Ground-state bootstrap of two coupled Kerr oscillators with two-photon driving

Bosonic modes a and b have, with no cut-off on the number of quanta,
  H = a†²a² + a†a − 0.5(a†² + a²) + 0.5b†²b² + 2b†b − 0.5(b†² + b²) − 0.25(a†²b² + b†²a²).
Bound its lowest eigenvalue E₀ on both sides.

Bounds, including derived ones, are rounded outwards (lower ones down, upper ones up). Widths and growth factors come from the printed numbers, and keep two significant digits.

Means are taken in a ground state, averaged over b → −b, a → −a and complex conjugation, so they are real. The equations of motion are
  [a, H] = 2a†a² − 0.5a†b² − a† + a
  [b, H] = −0.5b†a² + b†b² − b† + 2b
Stationarity, ⟨[O, H]⟩ = 0, gives
  O = a²: 4⟨a†a³⟩ − ⟨a†ab²⟩ + 4⟨a²⟩ − 2⟨a†a⟩ − 0.5⟨b²⟩ − 1 = 0
  O = b²: −⟨b†a²b⟩ + 2⟨b†b³⟩ − 0.5⟨a²⟩ + 5⟨b²⟩ − 2⟨b†b⟩ − 1 = 0
  O = b†²a²: 4⟨a†b†²a³⟩ + ⟨a†²b†a²b⟩ − 2⟨b†³a²b⟩ − ⟨a†b†²ab²⟩ + 0.5⟨a†²a²⟩ + 2⟨b†a²b⟩ − ⟨b†²a²⟩ − 2⟨a†ab²⟩ − 0.5⟨b†²b²⟩ + ⟨a²⟩ − ⟨b²⟩ = 0
No operator lowers the ground energy, so ⟨O†[H, O]⟩ ≥ 0:
  O = a: −2⟨a†²a²⟩ + 0.5⟨b†²a²⟩ + ⟨a²⟩ − ⟨a†a⟩ ≥ 0
  O = a†: 2⟨a†²a²⟩ − 0.5⟨b†²a²⟩ − ⟨a²⟩ + 5⟨a†a⟩ + 1 ≥ 0
  O = b: 0.5⟨b†²a²⟩ − ⟨b†²b²⟩ + ⟨b²⟩ − 2⟨b†b⟩ ≥ 0
  O = b†: −0.5⟨b†²a²⟩ + ⟨b†²b²⟩ − ⟨b²⟩ + 4⟨b†b⟩ + 2 ≥ 0
  O = a†a: ⟨b†²a²⟩ + 2⟨a²⟩ ≥ 0
  O = a†b: 0.5⟨a†b†²a³⟩ + 2⟨a†²b†a²b⟩ − 0.5⟨b†³a²b⟩ − ⟨a†b†²ab²⟩ − ⟨b†a²b⟩ + 0.5⟨b†²a²⟩ + ⟨a†ab²⟩ + 3⟨a†b†ab⟩ − ⟨b†²b²⟩ + ⟨b²⟩ − ⟨b†b⟩ ≥ 0

For a short certificate, H equals −0.273 + Σ v†Gv, where the positive pivots of G's Gaussian elimination show that it is a sum of squares:
  v = (b², a², 1), G = [0.5, −0.25, −0.05; −0.25, 1, −0.24; −0.05, −0.24, 0.09], pivots ≈ 0.50, 0.88, 0.0047
    v†Gv = a†²a² − 0.25(a†²b² + b†²a²) + 0.5b†²b² − 0.24(a†² + a²) − 0.05(b†² + b²) + 0.09
  v = (a, a†), G = [0.927, −0.26; −0.26, 0.073], pivots ≈ 0.93, 7.7×10⁻⁵
    v†Gv = −0.26(a†² + a²) + a†a + 0.073
  v = (b, b†), G = [1.89, −0.45; −0.45, 0.11], pivots ≈ 1.9, 0.0029
    v†Gv = −0.45(b†² + b²) + 2b†b + 0.11
So E₀ ≥ −0.273.

By themselves, squares O†O with O above degree 2 add nothing, since their leading terms can't cancel. They count in the rows that impose both ⟨O†O⟩ ≥ 0 and ⟨O†[H, O]⟩ ≥ 0. The table has the least and greatest ⟨H⟩ that the constraints allow, for all O up to a degree, from exactly checked semidefinite duals. The width between them is relative to 0.260, the best upper bound's gain over the best coherent state, whose energy is about 0.

constraints | free moments | lower | upper | width | seconds
squares only | 15 | −0.2652 | none | — | 0.05
both, degree 2 | 23 | −0.2652 | −0.234 | 0.12 | 0.1
both, degree 3 | 47 | −0.26032481 | −0.260312 | 4.9×10⁻⁵ | 0.4
both, degree 4 | 82 | −0.260324440 | −0.260324433 | 2.7×10⁻⁸ | 2

A trial state with 30 oscillator states a mode gives E₀ ≤ −0.260324438. With constraints left out at degree 3, each bound's distance from the opposite end of the best interval, [−0.260324440, −0.260324438], grows by the factor in brackets:

restriction | lower | upper
O above degree 2 only annihilates | −0.2639 (×9600) | −0.235 (×2000)
O above degree 2 has at most one creation operator | −0.2603264 (×5.3) | −0.235 (×2000)
no O above degree 2 mixes modes | −0.260379 (×150) | −0.25970 (×50)
⟨O†[H, O]⟩ ≥ 0 only to degree 2, stationarity kept | −0.26032481 (×1.0) | −0.235 (×2000)
⟨O†O⟩ only to degree 2 | −0.2639 (×9600) | −0.25992 (×33)

With ⟨H⟩ at most the trial state's energy, the constraints bound other means, beside uncertified values.

mean of | certified at degree 3 | an optimum with squares only
a†a | [0.08093, 0.08094] | 0.085
b†b | [0.05666, 0.05667] | 0.060
a†²a² | [0.08583, 0.08584] | 0.092
a†² + a² | [0.58321, 0.58323] | 0.61
a†b†ab | [0.005432, 0.005451] | 0.013

The vacuum gives E₀ ≤ 0. On the Fock states |0, 0⟩, |0, 2⟩, |2, 0⟩, |2, 2⟩, |4, 0⟩,
  H = [0, −0.5√2, −0.5√2, 0, 0; −0.5√2, 5, −0.5, −0.5√2, 0; −0.5√2, −0.5, 4, −0.5√2, −√3; 0, −0.5√2, −0.5√2, 9, −0.5√6; 0, 0, −√3, −0.5√6, 16],
and the vector (1, 0.16, 0.2, 0.03, 0.02) gives E₀ ≤ −0.2523. The ratio ⟨a†²a²⟩/⟨a†a⟩² is in [13.1012, 13.1061], so the quanta are bunched. The variance of i(a† − a) is in [0.5786, 0.5787], below the vacuum's 1. The covariance of a†a and b†b is positive, in [0.000845, 0.000866].